Cluster expansion of a lattice gas on the Kekulé-distorted honeycomb lattice: how to share the energy among clusters

The infinite Kekulé-distorted honeycomb lattice has sites (0,−2), (2,−2), (−2,0), (2,0), (−2,2), (0,2), repeated with periods (7,0) and (0,7), with metric R² = x² + xy + y². Each site has an occupation n = 0 or 1, and H = Σ V nᵢnⱼ + Σ W nᵢnⱼnₖ − Σ μ nᵢ, counting each pair once, with couplings labelled by symmetry class. W acts on every image of the triangle (2,0), (−2,2), (0,2) (1 per site).

class | R² | example | pairs per site
1 | 4 | (2,0) to (0,2) | 1
2 | 9 | (2,0) to (5,0) | 1/2
3 | 12 | (−2,0) to (0,2) | 1

Bound the ground-state energy per site, E₀, for (V₁, V₂, V₃, W, μ) = (4, 1, 4, −2, 9), (20, 9, 11, 2, 40) and (6, 1, 1, 2, 11).

With spatial averages θ = ⟨n⟩, P = ⟨nᵢnⱼ⟩ and T = ⟨nᵢnⱼnₖ⟩, the energy per site is E = V₁P₁ + (1/2)V₂P₂ + V₃P₃ + WT − μθ. If a cluster's energy ε averages to E over its symmetry images, then E₀ ≥ min ε. Equal shares divide each coefficient by the number of such terms in the cluster. Optimized shares, from a linear program, move weight between terms that are congruent under the lattice's symmetries. Consistent marginals also allow differences of congruent products that are not in H, which average to zero too. Every bound is checked exactly on all states. The clusters need not be nested, and a site's letter also stands for its value.

sites | cluster | terms in θ, P₁, P₂, P₃, T | states up to symmetry
4 | a (2,−2), b (2,0), c (5,0), d (0,2) | 4, 2, 1, 1, 1 | 12
6 | a (2,−2), b (7,−2), c (2,0), d (5,0), e (0,2), f (5,2) | 6, 4, 1, 2, 2 | 24
8 | a (0,−2), b (9,−2), c (−2,0), d (2,0), e (5,0), f (9,0), g (−2,2), k (7,2) | 8, 4, 1, 6, 2 | 88
9 | a (0,−2), b (2,−2), c (7,−2), d (−2,0), e (2,0), f (5,0), g (−2,2), k (0,2), l (5,2) | 9, 8, 1, 7, 7 | 288
12 | a (0,−2), b (2,−2), c (7,−2), d (9,−2), e (−2,0), f (2,0), g (5,0), k (9,0), l (−2,2), m (0,2), o (5,2), p (7,2) | 12, 12, 1, 12, 12 | 1120

The 4-site cluster can be checked by hand. The table below lists its states up to symmetry, with their sums of the terms in θ, P₁, P₂, P₃, T, and their energies.
For (4, 1, 4, −2, 9), equal shares for (θ, P₁, P₂, P₃, T) are (−9/4, 2, 1/2, 4, −2), which gives ε₁ ≥ −9/2. Adding −(3/4)(a + d) + (7/4)c − (1/4)b, which averages to 0, gives ε₁′ ≥ −7/2.
For (20, 9, 11, 2, 40), equal shares are (−10, 10, 9/2, 11, 2), which gives ε₂ ≥ −20. Adding −(a + d) + 6c − 4b, which averages to 0, gives ε₂′ ≥ −15.
For (6, 1, 1, 2, 11), equal shares are (−11/4, 3, 1/2, 1, 2), which gives ε₃ ≥ −29/4. Adding (9/4)c − (9/4)b, which averages to 0, gives ε₃′ ≥ −5.

abcd | sums of its terms | 4ε₁ | 2ε₁′ | 2ε₂ | 2ε₂′ | 4ε₃ | 4ε₃′
0000 | 0, 0, 0, 0, 0 | 0 | 0 | 0 | 0 | 0 | 0
0001 | 1, 0, 0, 0, 0 | −9 | −6 | −20 | −22 | −11 | −11
0010 | 1, 0, 0, 0, 0 | −9 | −1 | −20 | −8 | −11 | −2
0011 | 2, 0, 0, 0, 0 | −18 | −7 | −40 | −30 | −22 | −13
0100 | 1, 0, 0, 0, 0 | −9 | −5 | −20 | −28 | −11 | −20
0101 | 2, 1, 0, 0, 0 | −10 | −7 | −20 | −30 | −10 | −19
0110 | 2, 0, 1, 0, 0 | −16 | −5 | −31 | −27 | −20 | −20
0111 | 3, 1, 1, 0, 0 | −17 | −7 | −31 | −29 | −19 | −19
1001 | 2, 0, 0, 1, 0 | −2 | −4 | −18 | −22 | −18 | −18
1011 | 3, 0, 0, 1, 0 | −11 | −5 | −38 | −30 | −29 | −20
1101 | 3, 2, 0, 1, 1 | −3 | −5 | 6 | −6 | 3 | −6
1111 | 4, 2, 1, 1, 1 | −10 | −5 | −5 | −5 | −6 | −6

For (4, 1, 4, −2, 9), take vacancies only where x + y ≡ 5 mod 7 (6-site cell). Its moments (θ, P₁, P₂, P₃, T) are (2/3, 1/2, 1/3, 1/3, 1/3), so E₀ ≤ −19/6. The table gives a lowest state of each cluster under equal shares, and its lower bounds. Gaps, in brackets, are relative to the ordering energy (a uniformly random configuration’s energy minus this one’s), −21/8 + 19/6 = 13/24. Consistent marginals gain nothing over optimized shares on these clusters. An entry “same” repeats the bound to its left.

sites | lowest state | equal | optimized
4 | 0011 | −9/2 (246%) | −7/2 (62%)
6 | 000111 | −7/2 (62%) | same
8 | 00111100 | −4 (154%) | −19/6
9 | 011001101 | −26/7 (101%) | −19/6
12 | 000111011111 | −10/3 (31%) | −19/6

So E₀ = −19/6. On 4 sites equal shares pick 0011, which, averaged over the cluster's symmetries, gives ⟨c⟩ = 1 but ⟨a⟩ = 1/2, although these are congruent.

For (20, 9, 11, 2, 40), take particles only where 2x − y ≡ 1, 2, 3, 4, 12, 13 mod 14 (12-site cell). Its moments are (1/2, 1/6, 0, 1/6, 0), so E₀ ≤ −89/6. Gaps, in brackets, are relative to the ordering energy, −87/8 + 89/6 = 95/24. Consistent marginals gain nothing over optimized shares on these clusters.

sites | lowest state | equal | optimized
4 | 0011 | −20 (131%) | −15 (4.2%)
6 | 011011 | −97/6 (34%) | −15 (4.2%)
8 | 01110001 | −109/6 (84%) | −89/6
9 | 011110101 | −356/21 (54%) | −89/6
12 | 011111001011 | −49/3 (38%) | −89/6

So E₀ = −89/6.

For (6, 1, 1, 2, 11), take particles only where x − y ≡ 2, 3 mod 7 (6-site cell). Its moments are (1/2, 0, 0, 1/2, 0), so E₀ ≤ −5. Gaps, in brackets, are relative to the ordering energy, −27/8 + 5 = 13/8. Consistent marginals gain nothing over optimized shares on these clusters.

sites | lowest state | equal | optimized
4 | 1011 | −29/4 (138%) | −5
6 | 110011 | −19/3 (82%) | −5
8 | 11011011 | −27/4 (108%) | −5
9 | 011100011 | −349/63 (33%) | −5
12 | 010110100101 | −5 | same

So E₀ = −5. On 4 sites equal shares pick 1011, which gives ⟨b⟩ = 0 but ⟨a⟩ = 1.

The linear programs for the two largest clusters took 0.1 s on 9 sites and 0.4 s on 12 sites.